Lowest level of a decomino with repulsive, hard and free walls

· · · A ·
B C D E F
G H I · ·
· J · · ·

In the union of these 10 unit squares, a particle has the energy ∫|∇ψ|² + ∮αψ², so that ∂ψ/∂n + αψ = 0 on the boundary. Here α = 0 (free, or Neumann) along the left of J; α = ∞ (hard, ψ = 0) along the top of BCD, the right of J and the bottom of I; and α = 1 on every other wall. Bound the lowest eigenvalue λ, in the continuum. How does λ respond to a change of one wall?

Bounds are rounded outwards (lower ones down, upper ones up). Gaps come from the printed bounds.

Along a straight run of squares, the energy per unit probability is at least the lowest level of an interval with the same length and end coefficients.

direction | runs | length | α at the ends | level ≥
along x | A | 1 | 1, 1 | 1.707
along x | BCDEF | 5 | 1, 1 | 0.208
along x | GHI | 3 | 1, 1 | 0.434
along x | J | 1 | 0, ∞ | 2.467
along y | AE | 2 | 1, 1 | 0.740
along y | BG | 2 | 1, ∞ | 1.309
along y | CHJ | 3 | 1, ∞ | 0.670
along y | DI | 2 | ∞, ∞ | 2.467
along y | F | 1 | 1, 1 | 1.707

No square's two runs are cheaper than C's, so slicing gives λ ≥ 0.878.

From above, try a piecewise bilinear ψ with these corner values:

 ·  ·  ·  1  0  ·
 0  0  0  0  2  1
14 20 14  5  2  1
11 18  0  0  ·  ·
 ·  7  0  ·  ·  ·

Summed over A to J, ∫|∇ψ|² = (12 + 1824 + 1824 + 744 + 64 + 6 + 292 + 1392 + 744 + 1240)/6 = 1357 and ∫ψ² = (24 + 3504 + 3504 + 1164 + 208 + 84 + 9076 + 6744 + 1164 + 1996)/36 = 763. The integral of ψ² is 482 where α = 1. So λ ≤ 1839/763 ≤ 2.411.

Hersch's method gives each shared edge its own number p, and adds p∫ψ² over that edge to the energy on one side and −p∫ψ² on the other, which changes nothing in total. Each square then separates into intervals with these Robin coefficients at their ends (α at walls), and λ is at least the lowest square's level. The table gives each interval's two coefficients and its ground state, with rounded constants and coordinates measured within the square, and adds up the exact levels, each rounded down.

square | x ends: ground state | y ends: ground state | level ≥
A | (1, 1): cos(1.31x − 0.65) | (−0.4, 1): sin(0.408(1−y) + 0.39) | 1.707 + 0.166 = 1.873
B | (1, 0): cos(0.860(1−x)) | (−0.6, ∞): sin(1.05(1−y)) | 0.740 + 1.108 = 1.848
C | (0, 0.3): cos(0.522x) | (−0.4, ∞): sin(1.26(1−y)) | 0.272 + 1.598 = 1.870
D | (−0.3, −0.4): cosh(0.864x − 0.36) | (0.1, ∞): sin(1.63(1−y)) | −0.746 + 2.663 = 1.917
E | (0.4, 0.4): cos(0.866x − 0.43) | (1, 0.4): cos(1.09y − 0.74) | 0.749 + 1.193 = 1.942
F | (−0.4, 1): sin(0.408(1−x) + 0.39) | (1, 1): cos(1.31y − 0.65) | 0.166 + 1.707 = 1.873
G | (1, −0.2): cos(0.686x − 0.97) | (1, 0.6): cos(1.18y − 0.70) | 0.470 + 1.383 = 1.853
H | (0.2, 0.7): cos(0.889x − 0.22) | (0.8, 0.4): cos(1.03y − 0.66) | 0.789 + 1.061 = 1.850
I | (−0.7, 1): sinh(0.604(1−x) + 0.70) | (∞, −0.1): sin(1.50y) | −0.365 + 2.263 = 1.898
J | (0, ∞): cos(πx/2) | (1, −0.8): sinh(0.751y + 0.97) | 2.467 − 0.564 = 1.903

Hence λ ≥ 1.848, set by B. Subdividing tightens this. Each row below uses the optimal p on its grid for the lower bound, and Rayleigh–Ritz with piecewise biquadratic functions for the upper one. Graded parts grow as 1:3:5:… from both ends.

parts per side | numbers p | functions | lower | upper | gap/upper | time
1 | 11 | 47 | 1.879 | 2.044 | 8.1% | 7 ms
2 equal | 62 | 175 | 1.947 | 2.028 | 4.0% | 20 ms
4 graded | 284 | 671 | 1.987 | 2.019 | 1.6% | 40 ms
8 graded | 1208 | 2623 | 2.004 | 2.016 | 0.60% | 0.1 s
16 graded | 4976 | 10367 | 2.0108 | 2.0146 | 0.19% | 0.6 s

With a single wall changed, the same two methods give these enclosures of λ, for seven of the 14 walls.

wall | α | lower | upper
left of J | 0 → ∞ | 2.222 | 2.248
bottom of I | ∞ → 0 | 1.703 | 1.734
top of BCD | ∞ → 0 | 0.8600 | 0.8610
right of J | ∞ → 0 | 1.586 | 1.621
right of F | 1 → 0 | 1.936 | 1.948
left of A | 1 → 0 | 1.971 | 1.988
right of A | 1 → 0 | 1.935 | 1.953